The anatomy of a DQG certificate for BeSiH₃, (9e, 11o)

The model geometry is C3v, with these bond lengths in Å: Be–Si 2.23; each Si–H 1.50. Angle: H1–Si–H2 107°. H is the Coulomb Hamiltonian of 9 electrons in the 11 natural orbitals of a ²A′ CASSCF/def2-SVP solution, with 6 inner orbitals (5 a′, 1 a″) kept full. This finite model is defined by its integrals in double precision, and its lower bounds say nothing about the continuum.

Orbitals (Cs labels; main atomic weights; outer means beyond the valence shells):
1 (a′): σ(Be–Si, Si–H); Si 3s 57%, H 1s 25%
2 (a′): σ(Be–Si); Si 3p 52%, H 1s 24%
3 (a′): σ(Si–H1); Si 3p 42%, H1 1s 38%
4 (a″): σ(Si–H2, Si–H3); H2/H3 1s 57%, Si 3p 42%
5 (a′): on Be; Be 2s 57%, Be 2p 32%
6 (a′): σ*(Si–H); H 1s 47%, Si 3s 30%
7 (a′): σ*(Si–H1); Si 3p 53%, H1 1s 26%
8 (a″): σ*(Si–H2, Si–H3); Si 3p 53%, H2/H3 1s 40%
9 (a′): σ*(Be–Si); Be 2p 41%, Si 3p 14%, non-valence 28%
10 (a′), 11 (a″): outer Si d

The determinant Φ with occupations |22221000000⟩ and unpaired spins up lies at −305.1393 hartree. E is H's lowest doublet eigenvalue, in millihartree (mEh) from there, and −E will be called the correlation energy. Which spin and symmetry blocks of the D, Q and G conditions carry the lower bound, and which squares hold its slack?

Energy bounds are rounded outwards (lower ones down, upper ones up). The gaps and percentages that follow come from the printed numbers, except the channels' shares in Φ and Ψ, which are rounded to add up to 100%.

⟨H⟩ is linear in the one- and two-electron density matrices (the moments), so its minimum under conditions that every state obeys is a lower bound, here certified in interval arithmetic. The minimizing moments are called the optimum. With annihilators a, occupations n = a†a and their total N, ⟨B†B⟩ ≥ 0 for any linear combination B of monomials aa (D), a†a† (Q) or a†a (G). The moments are averaged over the doublet (Φ's and Ψ's below, too), and obey the sum rules ⟨S²⟩ = 3/4 and ⟨X(N − 9)⟩ = 0 for X = 1 or a†a. So the 9 electrons form 12 singlet and 24 triplet pairs, and the 13 holes 24 and 54. The singlet operators are P(p,q) = (a_p↑a_q↓ + a_q↑a_p↓)/√2, P(p,p) = a_p↑a_p↓ and C(p,q) = (a†_p↑a_q↑ + a†_p↓a_q↓)/√2, and the triplets are represented by R(p,q) = a_p↑a_q↑ and M(p,q) = a†_p↑a_q↓. Each condition thus splits into a singlet and a triplet channel, which are matrices with a row for each operator.

Full CI (38,304 ²A′ functions) gives a state Ψ with the leading weights |22221000000⟩ 0.945, |22201002000⟩ 0.0037, |22021020000⟩ 0.0037, |21121110000⟩ 0.0024, |21211101000⟩ 0.0024, |22111101000⟩ 0.0023 and occupations 1.984, 1.969, 1.968, 1.968, 1.000, 0.027, 0.026, 0.026, 0.015, 0.008, 0.008. Ψ proves E ≤ −70.7 and is numerically exact, so a lower bound's gap to that is its own slack. DQG gives E ≥ −100.1 in 7.5 s, a gap of 29.4 mEh, or 42% of the correlation energy.

The multipliers found write H − L = Σ w B†B, with L the bound and w ≥ 0 in mEh, up to the sum rules and the spin average. So in Φ the squares add up to −L = 100.1 mEh. These are the largest, with the leading terms of each normalized B (all such details are uncertified).
block | terms of B that annihilate Φ | its other terms | w | ⟨B†B⟩ in Φ | product
G singlet A′ | 0.42 C(2,9) + 0.35 C(1,2) − 0.29 C(3,10) + … | −0.37 C(5,5) + 0.13 C(3,3) + 0.13 C(4,4) + 0.07 C(9,2) + … | 761 | 0.013 | 9.89
Q singlet A′ | 0.56 P†(1,1) + 0.49 P†(3,3) + 0.49 P†(4,4) + … | 0.08 P†(6,6) + 0.07 P†(7,7) + 0.07 P†(8,8) + 0.06 P†(9,9) + 0.05 P†(10,10) + … | 380 | 0.024 | 9.12
D singlet A′ | 0.52 P(6,6) + 0.40 P(10,10) + 0.40 P(11,11) + … | 0.07 P(1,1) + 0.07 P(3,3) + 0.07 P(4,4) + 0.07 P(2,2) + 0.03 P(1,2) + … | 320 | 0.022 | 7.04
G singlet A′ | 0.32 C(3,6) + 0.32 C(1,3) + 0.28 C(6,10) + … | −0.20 C(3,3) + 0.20 C(4,4) + 0.05 C(6,3) + 0.04 C(7,2) − 0.04 C(7,3) + … | 666 | 0.011 | 7.33
That is 33% of the sum.

In Ψ they add up to the gap, and the bound would be exact if every B annihilated Ψ. These are the largest there.
block | terms of B that annihilate Φ | its other terms | w | ⟨B†B⟩ in Ψ | product
G singlet A′ | 0.42 C(2,9) + 0.35 C(1,2) − 0.29 C(3,10) + … | −0.37 C(5,5) + 0.13 C(3,3) + 0.13 C(4,4) + 0.07 C(9,2) + … | 761 | 0.0027 | 2.05
G singlet A′ | 0.32 C(3,6) + 0.32 C(1,3) + 0.28 C(6,10) + … | −0.20 C(3,3) + 0.20 C(4,4) + 0.05 C(6,3) + 0.04 C(7,2) − 0.04 C(7,3) + … | 666 | 0.0030 | 2.00
G singlet A″ | 0.32 C(4,6) + 0.32 C(1,4) + 0.28 C(6,11) + … | 0.05 C(6,4) + 0.04 C(8,2) + 0.04 C(7,4) + 0.04 C(8,3) − 0.04 C(11,2) + … | 666 | 0.0030 | 2.00
Q singlet A′ | 0.79 P†(1,2) − 0.41 P†(1,1) − 0.22 P†(2,2) + … | 0.06 P†(7,10) + 0.06 P†(8,11) + 0.05 P†(6,6) − 0.05 P†(9,9) − 0.03 P†(7,7) + … | 261 | 0.0030 | 0.783
That is 23% of the sum.

Each channel's share of those two sums, over all its squares before rounding, and the bound without it:
channel | rows | in Φ | in Ψ | E ≥ without it | factor on the gap
D singlet | 66 | 18% | 17% | −109.3 | ×1.31
D triplet | 55 | < 1% | 8% | −102.3 | ×1.07
Q singlet | 66 | 23% | 9% | −105.5 | ×1.18
Q triplet | 55 | < 1% | < 1% | −100.1 | ×1.00
G singlet | 121 | 45% | 46% | −424 | ×12.0
G triplet | 121 | 14% | 20% | −117.4 | ×1.59

Without the G singlet, the optimum violates G, for example on orbitals 1 [σ(Be–Si, Si–H)] and 3 [σ(Si–H1)]. For B = a†₁↑a₃↑, B†B = (1−n₁↑)n₃↑ = n₃↑ − n₁↑n₃↑ has the mean 0.008 in Ψ, but −0.030 in that optimum.

Without the G triplet, the optimum violates G, for example on orbitals 1 [σ(Be–Si, Si–H)] and 2 [σ(Be–Si)]. Take B₁ = a†₂↑a₁↓ and B₂ = a†₁↑a₂↓.
rounded mean of | Ψ | optimum
B₁†B₁ = n₁↓(1−n₂↑) = n₁↓ − n₁↓n₂↑ | 0.013 | 0.011
B₂†B₂ = (1−n₁↑)n₂↓ = n₂↓ − n₁↑n₂↓ | 0.006 | 0.001
B₁†B₂ = a†₁↓a₂↑a†₁↑a₂↓ = −a†₁↑a†₁↓a₂↓a₂↑ | −0.004 | −0.015
In the last column the cross term's size exceeds the Cauchy–Schwarz limit √(0.011×0.001) = 0.003. For B = B₁ + B₂, ⟨B†B⟩ = 0.011 + 0.001 − 2×0.015 = −0.018, against 0.011 in Ψ.

Without the D singlet, the optimum violates D, for example on orbitals 5 [on Be] and 10 [outer Si d]. Take B₁ = a₅↓a₅↑ and B₂ = a₁₀↓a₁₀↑.
rounded mean of | Ψ | optimum
B₁†B₁ = n₅↑n₅↓ | 0.001 | 0.005
B₂†B₂ = n₁₀↑n₁₀↓ | 0.001 | 0.000
B₁†B₂ = a†₅↑a†₅↓a₁₀↓a₁₀↑ | 0.000 | −0.023
In the last column B₂ has a mean square of about zero, which by Cauchy–Schwarz leaves no room for such a cross term. For B = B₁ + B₂, ⟨B†B⟩ = 0.005 + 0.000 − 2×0.023 = −0.041, against 0.002 in Ψ.

Without the Q singlet, the optimum violates Q, for example on orbitals 2 [σ(Be–Si)] and 5 [on Be]. Take B₁ = a†₅↑a†₅↓ and B₂ = a†₂↑a†₂↓.
rounded mean of | Ψ | optimum
B₁†B₁ = (1−n₅↑)(1−n₅↓) = 1 − n₅↑ − n₅↓ + n₅↑n₅↓ | 0.001 | 0.009
B₂†B₂ = (1−n₂↑)(1−n₂↓) = 1 − n₂↑ − n₂↓ + n₂↑n₂↓ | 0.007 | 0.007
B₁†B₂ = a₅↓a₅↑a†₂↑a†₂↓ = a†₂↑a†₂↓a₅↓a₅↑ | 0.000 | −0.034
In the last column the cross term's size exceeds the Cauchy–Schwarz limit √(0.009×0.007) = 0.008. For B = B₁ + B₂, ⟨B†B⟩ = 0.009 + 0.007 − 2×0.034 = −0.052, against 0.008 in Ψ.

Without the D triplet, the optimum violates D, for example on orbitals 2 [σ(Be–Si)], 3 [σ(Si–H1)] and 10 [outer Si d]. Take B₁ = a₁₀↑a₂↑ and B₂ = a₁₀↑a₃↑.
rounded mean of | Ψ | optimum
B₁†B₁ = n₂↑n₁₀↑ | 0.0024 | 0.0010
B₂†B₂ = n₃↑n₁₀↑ | 0.0020 | 0.0004
B₁†B₂ = n₁₀↑a†₂↑a₃↑ | −0.0004 | −0.0019
In the last column the cross term's size exceeds the Cauchy–Schwarz limit √(0.0010×0.0004) = 0.0006. For B = B₁ + B₂, ⟨B†B⟩ = 0.0010 + 0.0004 − 2×0.0019 = −0.0024, against 0.0036 in Ψ.

Dropping a single symmetry block of G gives these lower bounds, and factors on the gap.
symmetry | rows | singlet | triplet
A′ | 73 | −343 (×9.26) | −114.5 (×1.49)
A″ | 48 | −134.9 (×2.18) | −103.4 (×1.11)